Spin conditions in density-matrix bounds: the formamidinium ion (H₂NCHNH₂⁺) with its H1–N1–C–N2 dihedral at 100°, (6e, 5o)

The model geometry is planar C2v, with these bond lengths in Å: each C–N 1.31; N1–H1, N2–H4 1.01; N1–H2, N2–H5 1.01; C–H3 1.09. Angles: N2–C–N1 126°, H1–N1–C 120°, H2–N1–C 123°. Dihedral: N2–C–N1–H1 180°. From there the two halves turn rigidly about C–N1, until the dihedral H1–N1–C–N2 is 100°. H is the Coulomb Hamiltonian of 6 electrons in the 5 natural orbitals of a CASSCF/cc-pVDZ solution, averaged equally over triplet and singlet, with 9 inner orbitals kept full. This finite model is defined by its integrals in double precision, and its lower bounds say nothing about the continuum.

Orbitals (main atomic weights):
1: σ(C–N1); N1 2p 47%, C 2p 31%
2: π(C–N2); N2 2p 66%, C 2p 30%
3: on N1; N1 2p 86%
4: π*(C–N2); C 2p 64%, N2 2p 26%
5: σ*(C–N1); C 2p 32%, N1 2p 26%, C 2s 23%

The determinant Φ with occupations |22110⟩ and unpaired spins up lies at −149.2909 hartree. E is H's lowest triplet eigenvalue, in millihartree (mEh) from there, and −E will be called the correlation energy. How much does each way of imposing the spin tighten the lower bound, and can the bounds order the triplet and the singlet of this H?

Energy bounds are rounded outwards (lower ones down, upper ones up). The gaps and percentages that follow come from the printed numbers, and are rounded up where marked ≤.

⟨H⟩ is linear in the one- and two-electron density matrices (the moments), so its minimum under conditions that every state obeys is a lower bound, here certified in interval arithmetic. The minimizing moments are called the optimum. With annihilators a, occupations n = a†a and their total N, ⟨B†B⟩ ≥ 0 for any linear combination B of monomials aa (D), a†a† (Q) or a†a (G). For aaa (T1) or a†aa (T2), the three-electron terms cancel in ⟨B†B + BB†⟩ ≥ 0. T2′ is ⟨B†B + CC†⟩ ≥ 0, where C is of type a†aa and B adds single annihilators to it.

Full CI (45 triplet functions) gives a state Ψ with the leading weights |22110⟩ 0.987, |12111⟩ 0.0067, |02112⟩ 0.0045, |11211⟩ 0.00047, |11121⟩ 0.00042 and occupations 1.983, 1.999, 1.001, 1.000, 0.017. Ψ proves E ≤ −23.908 and is numerically exact, so a lower bound's gap to that is its own slack. The lowest singlet (led by |22200⟩ 0.969, |20220⟩ 0.017) is at most −165.147 and the lowest quintet (led by |21111⟩ 0.996, |12111⟩ 0.0030) is at most 821.3.

With only ⟨X(N − 6)⟩ = 0, for X = 1 or a†a, every spin is admitted, so the singlet caps the bound at −165.147. ⟨X(S_z − 1)⟩ = 0 admits every S ≥ 1. ⟨S²⟩ = 2 on spin-averaged moments admits mixtures, such as 2/3 singlet and 1/3 quintet (2/3×0 + 1/3×6 = 2). Those trial states give 2/3×(−165.147) + 1/3×821.3 ≈ 163.7, which is above E, so this mixture does no harm. One can also fix ⟨S²⟩ together with any S_z of the triplet. In the top component, S_z = 1, which is Ψ's and has 4 ↑ and 2 ↓ electrons, ⟨S₋S₊⟩ = 2 − 1×2 = 0, so ⟨XS₊⟩ = 0 as well.

Lower bounds on E, with gaps over the correlation energy:
imposed | moments | DQG | DQG+T1 | DQG+T1+T2′ | seconds | ⟨S²⟩ at DQG
no spin | 190 | −167.0 (599%) | −165.4 (592%) | −165.2 (591%) | 0.03/0.05/0.3 | 0.01
S², averaged | 190 | −28.33 (18%) | −24.600 (2.9%) | −23.967 (0.25%) | 0.04/0.05/0.3 | 2.00
S_z = 1 alone | 465 | −24.001 (0.39%) | −23.909 (≤ 0.0042%) | −23.909 (≤ 0.0042%) | 0.1/0.2/1 | 2.00
S², S_z = 0 | 465 | −27.47 (15%) | −24.366 (1.9%) | −23.930 (0.092%) | 0.1/0.2/1.3 | 2.00
S², S_z = 1, S₊ | 465 | −23.991 (0.35%) | −23.909 (≤ 0.0042%) | −23.909 (≤ 0.0042%) | 0.1/0.2/1 | 2.00

The top component closes 98% of the averaged DQG gap. In a true triplet, the projection theorem gives that component's n↑, n↓ = n/2 ± 1/2 ⟨s·S⟩ for an orbital with occupation n and spin s. At the DQG optima (uncertified):
orbital | n↑, n↓ in Ψ | top component | averaged n | averaged ⟨s·S⟩ | implied n↑, n↓
1 | 0.992, 0.991 | 0.992, 0.991 | 1.978 | 0.005 | 0.992, 0.987
2 | 1.000, 0.999 | 1.000, 0.998 | 1.993 | 0.006 | 1.000, 0.994
3 | 0.999, 0.001 | 0.999, 0.002 | 1.016 | 0.988 | 1.002, 0.014
4 | 0.999, 0.001 | 0.999, 0.001 | 0.992 | 0.996 | 0.994, −0.002
5 | 0.009, 0.008 | 0.010, 0.008 | 0.022 | 0.005 | 0.014, 0.009
No triplet has n₃↑ = 1.002 or n₄↓ = −0.002.

Even in the top component, the DQG optimum violates T1, for example on orbitals 1 [σ(C–N1)], 2 [π(C–N2)], 3 [on N1] and 5 [σ*(C–N1)]. Take B₁ = a₅↓a₅↑a₃↓, B₂ = a₅↑a₂↓a₁↓ and B₃ = a₅↑a₃↓a₁↓ (braces are anticommutators).
rounded mean of | Ψ | DQG
{B₁†, B₁} = n₃↓n₅↑n₅↓ + (1−n₃↓)(1−n₅↑)(1−n₅↓) = 1 − n₃↓ − n₅↑ − n₅↓ + n₃↓n₅↑ + n₃↓n₅↓ + n₅↑n₅↓ | 0.98746 | 0.98734
{B₂†, B₂} = n₁↓n₂↓n₅↑ + (1−n₁↓)(1−n₂↓)(1−n₅↑) | 0.00336 | 0.00396
{B₃†, B₃} = n₁↓n₃↓n₅↑ + (1−n₁↓)(1−n₃↓)(1−n₅↑) | 0.00299 | 0.00261
{B₁†, B₂} = −[n₅↑ + (1−n₅↑)]a†₃↓a†₅↓a₂↓a₁↓ = −a†₃↓a†₅↓a₂↓a₁↓ | −0.01425 | −0.01654
{B₁†, B₃} = [n₃↓n₅↑ − (1−n₃↓)(1−n₅↑)]a†₅↓a₁↓ = −(1 − n₃↓ − n₅↑)a†₅↓a₁↓ | 0.05124 | 0.05132
{B₂†, B₃} = [n₁↓n₅↑ − (1−n₁↓)(1−n₅↑)]a†₂↓a₃↓ = −(1 − n₁↓ − n₅↑)a†₂↓a₃↓ | 0.00015 | 0.00021
For B = B₁ + 4B₂ − 15B₃, the last column gives ⟨B†B + BB†⟩ = 0.98734 + 16×0.00396 + 225×0.00261 − 8×0.01654 − 30×0.05132 − 120×0.00021 = −0.05917, against 0.04477 in Ψ. Alone, this 3×3 block gives E ≥ −23.976, closing 18% of the gap.

There too, the DQG optimum violates T2, for example on orbitals 1 [σ(C–N1)], 2 [π(C–N2)], 4 [π*(C–N2)] and 5 [σ*(C–N1)]. Take B₁ = a†₄↓a₁↓a₁↑, B₂ = a†₂↓a₅↓a₅↑ and B₃ = a†₂↓a₅↑a₁↓, with {B₁†, B₂} = 0.
rounded mean of | Ψ | DQG
{B₁†, B₁} = n₁↑n₁↓(1−n₄↓) + (1−n₁↑)(1−n₁↓)n₄↓ = n₄↓ + n₁↑n₁↓ − n₁↑n₄↓ − n₁↓n₄↓ | 0.98766 | 0.98770
{B₂†, B₂} = (1−n₂↓)n₅↑n₅↓ + n₂↓(1−n₅↑)(1−n₅↓) | 0.98760 | 0.98737
{B₃†, B₃} = n₁↓(1−n₂↓)n₅↑ + (1−n₁↓)n₂↓(1−n₅↑) | 0.00337 | 0.00275
{B₁†, B₃} = −[n₁↓ + (1−n₁↓)]a†₁↑a†₂↓a₅↑a₄↓ = −a†₁↑a†₂↓a₅↑a₄↓ | −0.01637 | −0.01689
{B₂†, B₃} = −[(1−n₂↓)n₅↑ − n₂↓(1−n₅↑)]a†₅↓a₁↓ = (n₂↓ − n₅↑)a†₅↓a₁↓ | −0.05124 | −0.05131
For B = B₁ + 2B₂ + 39B₃, the last column gives ⟨B†B + BB†⟩ = 0.98770 + 4×0.98737 + 1521×0.00275 − 78×0.01689 − 156×0.05131 = −0.20185, against 0.79353 in Ψ. Alone, this 3×3 block gives E ≥ −23.988, closing 3.6% of the gap.

With averaged moments, the DQG optimum violates T1, for example on orbitals 1 [σ(C–N1)], 3 [on N1] and 5 [σ*(C–N1)]. For B = a₅↑a₃↓a₁↑, {B†, B} = n₁↑n₃↓n₅↑ + (1−n₁↑)(1−n₃↓)(1−n₅↑) = 1 − n₁↑ − n₃↓ − n₅↑ + n₁↑n₃↓ + n₁↑n₅↑ + n₃↓n₅↑ has the mean 0.0006 in the averaged Ψ, but −0.0015 in that optimum.

The singlet is bounded with averaged moments and ⟨S²⟩ = 0. With the top component's bounds and the two trial energies, that encloses its height above the triplet.
conditions | singlet ≥ | at least | at most
DQG | −166.795 | −166.795 − (−23.908) = −142.887 | −165.147 − (−23.991) = −141.156
DQG+T1 | −165.309 | −165.309 − (−23.908) = −141.401 | −165.147 − (−23.909) = −141.238
DQG+T1+T2′ | −165.153 | −165.153 − (−23.908) = −141.245 | −165.147 − (−23.909) = −141.238
DQG proves that the singlet is the lower of the two in these orbitals, and the last rung pins the splitting to a width of 0.007, or 0.0050% of the trial energies' difference.